Replacing the long-range repulsion in a C₈H₈ hydrocarbon with one pentagon by a short-range lower bound

The molecule is C₈H₈, with the SMILES C=CC1=CC=CC1=C. Its eight carbons, numbered in that order, have one π orbital each, and the eight bonds are 1–2–…–8 and 3–7. The Hamiltonian is H = −Σ tᵢⱼhᵢⱼ + U Σ nᵢ↑nᵢ↓ + Σ Vᵢⱼ(nᵢ − 1)(nⱼ − 1), where hᵢⱼ = Σσ (c†ᵢσ cⱼσ + h.c.) hops along a bond. The hopping tᵢⱼ is 2.2 eV on 2–3, 3–7, 4–5 and 6–7, and 2.6 eV on the other bonds, with U = 11.26 eV. The geometry is idealized as flat, with bonds of 1.4 Å, regular rings, radial bonds from the rings and 120° angles in the chains; 1–2–3–7 is trans. The last sum has each pair of atoms once. At r Å apart, Vᵢⱼ is Ohno's form U/√(1 + (Ur/14.4)²) rounded to 0.01 eV, which at the shortest distances gives 7.59 eV at 1.40 Å, 5.54 eV at 2.265 Å and 5.25 eV at 2.425 Å.

E₀ is the lowest energy of this finite Pariser–Parr–Pople model with eight π electrons. How much of the repulsion can a short-range model keep, while staying below it as an operator?

Bounds are rounded outwards (lower ones down, upper ones up), and the uniform repulsion W is rounded down. Errors come from the printed numbers.

Up to one-body terms the repulsion is ½Σᵢⱼ Vᵢⱼnᵢnⱼ, with Vᵢᵢ = U. Its rows are:
atom 1: 11.26, 7.59, 5.25, 4.51, 3.22, 2.98, 3.64, 3.12
atom 2: 7.59, 11.26, 7.59, 5.14, 3.75, 3.75, 5.14, 4.36
atom 3: 5.25, 7.59, 11.26, 7.59, 5.54, 5.54, 7.59, 5.14
atom 4: 4.51, 5.14, 7.59, 11.26, 7.59, 5.54, 5.54, 3.75
atom 5: 3.22, 3.75, 5.54, 7.59, 11.26, 7.59, 5.54, 3.75
atom 6: 2.98, 3.75, 5.54, 5.54, 7.59, 11.26, 7.59, 5.14
atom 7: 3.64, 5.14, 7.59, 5.54, 5.54, 7.59, 11.26, 7.59
atom 8: 3.12, 4.36, 5.14, 3.75, 3.75, 5.14, 7.59, 11.26

Put xᵢ = nᵢ − ρᵢ, with ρ = (1.01, 1, 1.04, 1, 1, 1.04, 0.98, 0.93) rounded from the density of H's numerical ground state, so that Σxᵢ = 0; all eigenvalues below are on such neutral vectors. If V − W is positive semidefinite on them, dropping ½x·(V − W)x can only lower the energy. This is Onsager's argument, and it leaves the repulsion W and a one-body potential. The simpler model's ground state, tried in the full H, also gives an upper bound. A uniform on-site W can be as large as V's least eigenvalue, 1.857 eV, whose charge pattern is (0.14, −0.36, 0.64, −0.30, 0.04, 0.18, −0.53, 0.20). With W = 1.85 eV, the dropped term's mean in H's numerical ground state is spread over V's eigenvectors as follows.

eigenvalue v | ⟨x²⟩ along it | ½(v − 1.85)⟨x²⟩
1.857 | 0.6526 | 0.002
2.295 | 0.7058 | 0.157
3.268 | 0.5852 | 0.415
4.699 | 0.4901 | 0.698
6.092 | 0.2381 | 0.505
9.896 | 0.1837 | 0.739
12.949 | 0.0626 | 0.347

A small semidefinite program then chooses, for each of two ranges, a W that is positive semidefinite on neutral vectors and makes that mean nearly least, and V − W ⪰ 0 is checked exactly after rounding. The table has each entry where some W isn't 0.

atom or pair | V | W on-site | W up to one bond
1 | 11.26 | 5.07 | 6.39
2 | 11.26 | 0.82 | 5.33
3 | 11.26 | 2.11 | 4.25
4 | 11.26 | 1.62 | 4.43
5 | 11.26 | 2.02 | 5.47
6 | 11.26 | 3.14 | 4.85
7 | 11.26 | 0.51 | 2.43
8 | 11.26 | 5.85 | 4.66
1–2 | 7.59 | 0 | 2.45
2–3 | 7.59 | 0 | 1.48
3–4 | 7.59 | 0 | 1.04
3–7 | 7.59 | 0 | 1.10
4–5 | 7.59 | 0 | 1.65
5–6 | 7.59 | 0 | 1.80
6–7 | 7.59 | 0 | 0.82
7–8 | 7.59 | 0 | 0.22

Each interacting model's energy is certified by Cholesky factorization in every spin sector, in about 3.7 s. The best determinant found gives −16.320 eV, which is 1.235 eV above the last row's upper bound. Errors are measured from that bound, as shares of this correlation energy.

W | largest eigenvalue of V − W | dropped term's mean in H's state | Σ⟨nᵢ↑nᵢ↓⟩ in the simpler model | E₀ ≥ | E₀ ≤ | lower bound's error
none (Hartree) | 12.95 | 5.563 | 2.01 | −24.346 | −16.175 | 550%
uniform on-site | 11.10 | 2.863 | 1.75 | −20.891 | −16.962 | 270%
on-site | 10.32 | 1.853 | 1.62 | −19.716 | −17.155 | 175%
up to one bond | 5.84 | 0.690 | 1.53 | −18.305 | −17.485 | 61%
all of V | 0.00 | 0.000 | 1.46 | −17.556 | −17.555 | –

Cutting V off in the fluctuations x, while keeping the one-body potential, isn't safe. Taking U alone or U and the bonds' Vᵢⱼ as W leaves least eigenvalues of −9.40 and −9.75 eV in V − W, and gives energies of about −10.084 and −19.147 eV, the first of which is above E₀.